Bounds on the strength of the ²A₁ → ²B₁ line of MgBe⁺

MgBe⁺ has a bond of 2.63 Å, with z pointing from Mg to Be. Ĥ is the Coulomb Hamiltonian of 3 electrons in all 26 cc-pVDZ orbitals outside a frozen core of 12 electrons, where Hartree–Fock (ROHF) fills 5σ² 6σ¹. Its rounded integrals define a finite-basis problem, not the continuum one. Energies are in mEh, with totals counted from E(ROHF) = −213.959 Eh. The lowest spin-averaged Fock levels are 5σ −561 (69% on Be), 6σ −312 (79% on Mg), 2π −153 (52% on Be), 7σ −148 (70% on Be), 3π −79 (54% on Mg) and 8σ −36. Percentages are uncertified weights of orbitals on atoms and, below, of vectors in excitations i → a of the ROHF determinant (only the largest are listed).

ψ₀ is the lowest of 1628 ²A₁ states and ψ₁ the lowest of 1462 ²B₁ states (in C₂v), ω above it. In the full point group, either may be one component of a degenerate level. Bound T = |⟨ψ₁|Σx|ψ₀⟩|, with the sum over electrons, in bohr, and this component's oscillator strength f = ⅔ωT² (ω in Eh), given sharp floors under the next level of each symmetry. The trial pairs φ₀, φ₁ start from the determinant with ROHF's occupations and its best combination of single excitations (rank 0/1), and are improved by the Ritz method in their Krylov spaces. Bounds are rounded outwards. Widths are taken from the printed bounds; other table entries, intermediate steps and diagnostics use unrounded values.

As exceptions, the bounds on f, the wavelength and the rate come from the printed ones on T and ω. The sines s₀ and s₁ and the margin e are rounded up, and the percentage after “at least” down.

ψ₁ is 72% 6σ → 2π, 12% 5σ → 2π and 5.5% 5σ → 3π. The second levels, rounded down and proved by untimed Cholesky factorizations, are β = 16 for ²A₁ (49% 6σ → 7σ) and 82 for ²B₁ (44% 6σ → 3π). Filling the highest eigenvalues of x in these orbitals, 3.78 and 2.92, with 3 electrons gives ‖Σx‖ ≤ 10.5.

A trial state with mean energy E and spread σ is within an angle tan θ ≤ σ/(β − E) of its target; call the resulting sines s₀ and s₁. Let t = |⟨φ₁|Σx|φ₀⟩|, and let Δ_j = √(‖Σx φ_j‖² − t²) be the size of whatever else the operator makes of φ_j. Splitting each ψ along and across its φ, Cauchy–Schwarz puts T within e = s₁Δ₀ + s₀Δ₁ + s₀s₁‖Σx‖ of t cos θ₀ cos θ₁.

At Krylov 16, tan θ₀ ≤ 0.4809/(16 + 53.0298) and tan θ₁ ≤ 0.8220/(82 − 23.4733), so s₀ = 0.00697 and s₁ = 0.0141. There t = 0.09895, Δ₀ = 2.44 (46% 5σ → 2π and 34% 6σ → 3π) and Δ₁ = 2.38 (32% 5σ 6σ → 2π² and 11% 6σ → 8σ). So e = 0.0141×2.44 + 0.00697×2.38 + 0.00697×0.0141×10.5 ≈ 0.0520, and T lies between 0.9999×0.09895 − e and 0.09895 + e, in [0.04, 0.16]. Temple's corrections σ²/(β − E) are 0.00335 and 0.0115, which put ω in [76.491, 76.507] about E₁ − E₀ = 76.5031.
trial pair | dimensions | ms | t | Δ₀ | Δ₁ | s₀ | s₁ | T | ω | f
rank 0/1 | 1/18 | 0.5 | 0.07544 | 2.79 | 2.51 | 0.997 | 0.986 | [0, 16] | [−845, 2224] | ≤ 380
Krylov 2 | 2/2 | 11 | 0.08201 | 2.63 | 2.42 | 0.885 | 0.811 | [0, 12] | [−31, 256] | ≤ 25
Krylov 4 | 4/4 | 21 | 0.09027 | 2.45 | 2.36 | 0.416 | 0.349 | [0, 3.5] | [67, 89] | [0, 0.73]
Krylov 6 | 6/6 | 32 | 0.09067 | 2.43 | 2.36 | 0.295 | 0.235 | [0, 2.1] | [72.3, 82.2] | [0, 0.25]
Krylov 8 | 8/8 | 42 | 0.08502 | 2.46 | 2.37 | 0.213 | 0.176 | [0, 1.5] | [74.3, 79.5] | [0, 0.12]
Krylov 12 | 12/12 | 62 | 0.08228 | 2.45 | 2.38 | 0.0511 | 0.0703 | [0, 0.42] | [76.22, 76.70] | [0, 0.0091]
Krylov 16 | 16/16 | 84 | 0.09895 | 2.44 | 2.38 | 0.00697 | 0.0141 | [0.04, 0.16] | [76.491, 76.507] | [0, 0.0014]
Krylov 24 | 24/24 | 130 | 0.1007 | 2.44 | 2.38 | 0.000206 | 0.000255 | [0.0996, 0.1019] | [76.502, 76.503] | [0.000505, 0.000530]

At Krylov 24, 56% of e comes from the upper state's angle alone; the upper state is 59 below its β, and the lower one 69. T's interval, of first order in the errors, is 2.3% of its middle wide, while ω's, of second order, is 0.0013%. So in this model the line lies at 595.5 to 595.6 nm, and the rate of emission from ψ₁ into ψ₀ alone, 4ω³T²/3c³, is between 95100 and 99600 per second. The starting pair gives f = 0.000211, at least 58% too low.

Varying Mg–Be, with new orbitals, Krylov 24 gives (omitting any geometry where the exact T or ω is too small, or ψ₁ is far from the starting φ₁):
Mg–Be | upper state | s₀ | s₁ | T | ω
2.63 Å | 72% 6σ → 2π and 12% 5σ → 2π | 0.000206 | 0.000255 | [0.0996, 0.1019] | [76.502, 76.503]
3.10 Å | 47% 6σ → 2π and 23% 5σ → 2π | 0.000212 | 0.000912 | [0.1184, 0.1241] | [95.776, 95.777]
3.60 Å | 46% 5σ → 3π and 19% 5σ → 2π | 0.000160 | 0.00129 | [0.0681, 0.0755] | [104.487, 104.488]

So T is higher at 3.10 Å than at any other value shown. The energy ω rises at each step from 2.63 Å to 3.60 Å.